Stability against breakup of charges (−2, +3, −2, −2, +3) of masses (10, 5, 1.5, 1.5, 1) in a plane

Five point charges move in a continuous plane, with H = Σ pᵢ²/2mᵢ + Σᵢ<ⱼ qᵢqⱼ/rᵢⱼ and ħ = 1. Particles 1 to 5 have charges −2, +3, −2, −2, +3 and masses 10, 5, 1.5, 1.5, 1. E is the bottom of the spectrum, at zero total momentum, with identical particles symmetric in space. Labels such as 12 name groups of particles. Is there a bound state, and by how much?

All bounds are rounded outwards (lower ones down, upper ones up). Percentages come from the printed numbers and, except the first trial function's, are rounded down.

By the HVZ theorem the continuum starts at the lowest breakup into two fragments. A trial energy proves binding only against lower bounds on those. A fragment with no attraction counts as 0, and a pair with attraction −g/r and ν = 1/mᵢ + 1/mⱼ has −2g²/ν. Triples are bounded below by a verified local energy (Barta) or by their pairs, and quadruples by a splitting into triples. Upper bounds come from Gaussians or from their own breakups. Rounded outwards:
12: g = 6, ν = 0.3, energy −240
15: g = 6, ν = 1.1, energy [−65.46, −65.45]
23, 24: g = 6, ν = 13/15, energy [−83.08, −83.07]
35, 45: g = 6, ν = 5/3, energy −43.2
123, 124: [−255.01, −253.35], at least 5.5% below its pair 12
125: [−240.41, −240.00], not shown to be below its pair 12
135, 145: [−79.20, −78.67], at least 20% below its pair 15
234: [−112.05, −111.51], at least 34% below its pair 23
235, 245: [−83.20, −83.07], not shown to be below its pair 23
345: [−59.69, −59.32], at least 37% below its pair 35
1234: [−259.26, −253.35]
1235, 1245: [−291.83, −283.20]
1345: [−87.14, −78.67]
2345: [−154.78, −135.22]

The breakups, up to symmetry, are:
fragments | their charges | energy
345 + 12 | −1, +1 | [−299.69, −299.32]
123 + 45 | −1, +1 | [−298.21, −296.55]
1235 + 4 | +2, −2 | [−291.83, −283.20]
1234 + 5 | −3, +3 | [−259.26, −253.35]
125 + 34 | +4, −4 | [−240.41, −240.00]
234 + 15 | −1, +1 | [−177.51, −176.96]
135 + 24 | −1, +1 | [−162.28, −161.74]
2345 + 1 | +2, −2 | [−154.78, −135.22]
235 + 14 | +4, −4 | [−83.20, −83.07]
1345 + 2 | −3, +3 | [−87.14, −78.67]
134 + 25 | −6, +6 | 0
The lowest is 345 + 12. If the lowest breakup has oppositely charged fragments, their 1/r tail binds them. Here every breakup is of that type. So the system is bound whatever a trial function gives.

A first trial function is exp(−Σ aᵢⱼrᵢⱼ²), with a₁₂ = 630, a₁₅ = 0.47, a₂₃ = a₂₄ = 3.3, a₃₅ = a₄₅ = 11 and the rest zero. Its kinetic energy is Σaν ≈ (630 × 0.3 + 0.47 × 1.1 + 2 × 3.3 × 13/15 + 2 × 11 × 5/3) ≈ 232. Each ⟨1/r⟩ is √(2π/Ω), where Ω is the pair's resistance in a network of conductances aᵢⱼ: Ω₁₂ = 0.001586, Ω₁₃ = Ω₁₄ = 0.1780, Ω₁₅ = 0.1816, Ω₂₃ = Ω₂₄ = 0.1766, Ω₂₅ = 0.1803, Ω₃₄ = 0.1399, Ω₃₅ = Ω₄₅ = 0.07953. The potential energy is −6 × 62.94 + 8 × 5.941 − 6 × 5.882 − 12 × 5.965 + 9 × 5.903 + 4 × 6.702 − 12 × 8.888 ≈ −464. The total, about −232, is 23% short of −299.69.

Sums of such Gaussians, symmetrized and with every aᵢⱼ locally optimized as a random search adds terms, under a growing cap on their widths, give in ball arithmetic the upper bounds U. Margins are relative, and rounded down.
Gaussians | U | margin below −299.69 | below −299.32 (no proof) | seconds
1 | −240 | −20.0% | −19.9% | 0.02
4 | −295 | −1.57% | −1.45% | 0.1
12 | −305 | 1.77% | 1.89% | 0.6
35 | −310.48 | 3.60% | 3.72% | 1.5
100 | −311.56 | 3.96% | 4.08% | 4.9
300 | −311.75 | 4.02% | 4.15% | 29

U first passes −299.69 with 12 Gaussians. The system is bound, by at least 12.0. A separate splitting of H into triples gives E ≥ −364.0, so the binding energy is at most 64.7.

In the last trial state (⟨1/r⟩ is rounded so as to raise the energy, and ⟨r⟩ is uncertified):
pairs | qᵢqⱼ | ⟨1/r⟩ | ⟨r⟩ | ⟨r⟩ of the pair alone
12 | −6 | 78.003 | 0.0260 | 0.0250
13, 14 | +4 | 10.618 | 0.171 | –
15 | −6 | 8.6578 | 0.195 | 0.0917
23, 24 | −6 | 11.747 | 0.170 | 0.0722
25 | +9 | 8.0157 | 0.196 | –
34 | +4 | 7.2994 | 0.213 | –
35, 45 | −6 | 12.404 | 0.163 | 0.139